A particle in a polyiamond of 33 triangles

·· ▼A ▲B ▼C ▲D ▼E ▲F ·· ··
▼G ▲H ▼I ▲J ▼K ▲L ▼M ▲N ▼O
▲P ▼Q ▲R ▼S ▲T ▼U ▲V ▼W ▲X
▼Y ▲Z ▼a ▲b ▼c ▲d ▼e ·· ··
·· ▼f ·· ▼g ·· ·· ·· ·· ··

These equilateral triangles of side 1 are joined along their common edges. Bound the lowest eigenvalue λ₁ of the continuum −∇² with hard walls. How much must be known about the higher levels?

Bounds are rounded outwards (lower ones down, upper ones up), and the tabulated levels μ are rounded down and Ritz values up. Gaps come from the printed bounds.

The area is 33√3/4, so Faber–Krahn gives λ₁ ≥ 1.271. Along the three lattice directions, chord lengths ℓ are at most (5, 5, 4) in J, K, R and S; (5, 4, 4) in H, I, L, Q, T, U and a; (4, 4, 4) in b and c. Each chord costs at least π²/ℓ², |∇ψ|² is 2/3 of the three squared derivatives' sum, and no triangle, listed or not, has a smaller Σ1/ℓ² than the first, so λ₁ ≥ (2π²/3)(1/25 + 1/25 + 1/16) ≥ 0.9376.

Crouzeix–Raviart functions are linear on each triangle and match only at edge midpoints. Their lowest level μ obeys μu = 16u − 4s, where s sums u over the other edges of an edge's two triangles. By Collatz–Wielandt, the largest s/u for any positive u on the 40 inner edges bounds μ from below:

edge | u | s | s/u ≤
AB | 19 | 25 + 44 = 69 | 3.632
BC | 25 | 19 + 44 + 29 = 92 | 3.680
BI | 44 | 19 + 25 + 50 + 68 = 162 | 3.682
CD | 29 | 25 + 27 + 54 = 106 | 3.656
DE | 27 | 29 + 54 + 16 = 99 | 3.667
DK | 54 | 29 + 27 + 74 + 69 = 199 | 3.686
EF | 16 | 27 + 30 = 57 | 3.563
FM | 30 | 16 + 56 + 37 = 109 | 3.634
GH | 26 | 50 + 45 = 95 | 3.654
HI | 50 | 44 + 26 + 45 + 68 = 183 | 3.660
HQ | 45 | 26 + 50 + 32 + 58 = 166 | 3.689
IJ | 68 | 44 + 50 + 74 + 81 = 249 | 3.662
JK | 74 | 54 + 68 + 81 + 69 = 272 | 3.676
JS | 81 | 68 + 74 + 76 + 80 = 298 | 3.680
KL | 69 | 54 + 74 + 56 + 70 = 254 | 3.682
LM | 56 | 30 + 69 + 70 + 37 = 206 | 3.679
LU | 70 | 69 + 56 + 74 + 58 = 257 | 3.672
MN | 37 | 30 + 56 + 19 + 31 = 136 | 3.676
NO | 19 | 37 + 31 = 68 | 3.579
NW | 31 | 37 + 19 + 38 + 19 = 113 | 3.646
PQ | 32 | 45 + 14 + 58 = 117 | 3.657
PY | 14 | 32 + 19 = 51 | 3.643
QR | 58 | 45 + 32 + 76 + 60 = 213 | 3.673
RS | 76 | 81 + 58 + 60 + 80 = 279 | 3.672
Ra | 60 | 58 + 76 + 39 + 47 = 220 | 3.667
ST | 80 | 81 + 76 + 74 + 64 = 295 | 3.688
TU | 74 | 70 + 80 + 64 + 58 = 272 | 3.676
Tc | 64 | 80 + 74 + 47 + 35 = 236 | 3.688
UV | 58 | 70 + 74 + 38 + 31 = 213 | 3.673
VW | 38 | 31 + 58 + 31 + 19 = 139 | 3.658
Ve | 31 | 58 + 38 + 18 = 114 | 3.678
WX | 19 | 31 + 38 = 69 | 3.632
YZ | 19 | 14 + 39 + 16 = 69 | 3.632
Za | 39 | 60 + 19 + 16 + 47 = 142 | 3.642
Zf | 16 | 19 + 39 = 58 | 3.625
ab | 47 | 60 + 39 + 47 + 26 = 172 | 3.660
bc | 47 | 64 + 47 + 26 + 35 = 172 | 3.660
bg | 26 | 47 + 47 = 94 | 3.616
cd | 35 | 64 + 47 + 18 = 129 | 3.686
de | 18 | 31 + 35 = 66 | 3.667

So μ ≥ 16 − 4×166/45 = 56/45, from HQ. Liu's bound 1/λ₁ ≤ 1/μ + (0.1893h)² allows for what such functions miss on triangles of side h. With h = 1 it gives λ₁ ≥ 1.191. From above, take a continuous piecewise linear ψ with these values on the lattice with h = 1/2, where dots lie on the wall:

     ·   ·   ·   ·   ·   ·   ·
       ·   3   6   7   7   5   ·
 ·   ·   ·   8  12  13  11   7   ·   ·   ·
   ·   3   9  15  18  17  13   7   2   ·
     ·   8  15  19  20  17  12   6   ·
   ·   6  12  17  19  18  14   8   2   ·
 ·   3   8  12  15  15  12   7   ·   ·   ·
   ·   4   6   8   9   8   5   ·
     ·   2   ·   3   ·   ·   ·
       ·   ·   ·   ·
         ·       ·

With Σψ² = 5961 and Σψψ′ = 16170 over neighbouring pairs, λ₁ ≤ 32(17883 − 16170)/(17883 + 16170) ≤ 1.610. On finer meshes, the same two methods give:

h | edges | μ | lower | upper | gap/upper | time
1/2 | 179 | 1.4326 | 1.414 | 1.601 | 12% | 9 ms
1/4 | 754 | 1.476 | 1.471 | 1.537 | 4.3% | 20 ms
1/8 | 3092 | 1.493 | 1.491 | 1.516 | 1.6% | 50 ms
1/16 | 12520 | 1.49928 | 1.4989 | 1.5079 | 0.60% | 0.6 s (also bounding λ₂ to λ₅)

The finest mesh also proves λ₂ ≥ ρ = 3.39. For a normalized trial state u of energy Λ < ρ and a field σ with div σ = −Λu, let η² = ∫|σ − ∇u|². Lehmann–Goerisch gives 1/λ₁ ≤ 1/Λ + ρη²/(Λ²(ρ − Λ)).

degree | triangles | η² | lower | upper Λ | gap/upper | time
2 | 132 | 0.016 | 1.486 | 1.515 | 1.9% | 20 ms
4 | 132 | 0.0038 | 1.4989 | 1.5058 | 0.46% | 20 ms
2 | 264, graded | 0.00231 | 1.5012 | 1.50544 | 0.28% | 10 ms
4 | 396, graded | 1.83×10⁻⁵ | 1.503363 | 1.5033966 | 0.0022% | 40 ms

Keep degree 4 without grading, whose lowest Ritz values are 1.5058, 3.407, 4.122 and 6.000. With n states, ρ must bound level n + 1 and exceed the n-th of these.

n | source of ρ | ρ | λ₁ ≥ | gap/1.5058
1 | two equal discs (Krahn–Szegő) | 2.54 | 1.4964 | 0.62%
1 | h = 1/2 | 3.11 | 1.4984 | 0.49%
1 | h = 1/4 | 3.30 | 1.4987 | 0.47%
1 | h = 1/16 | 3.39 | 1.4989 | 0.46%
2 | h = 1/16 | 4.10 | 1.4997 | 0.41%
4 | h = 1/16 | 6.79 | 1.5008 | 0.33%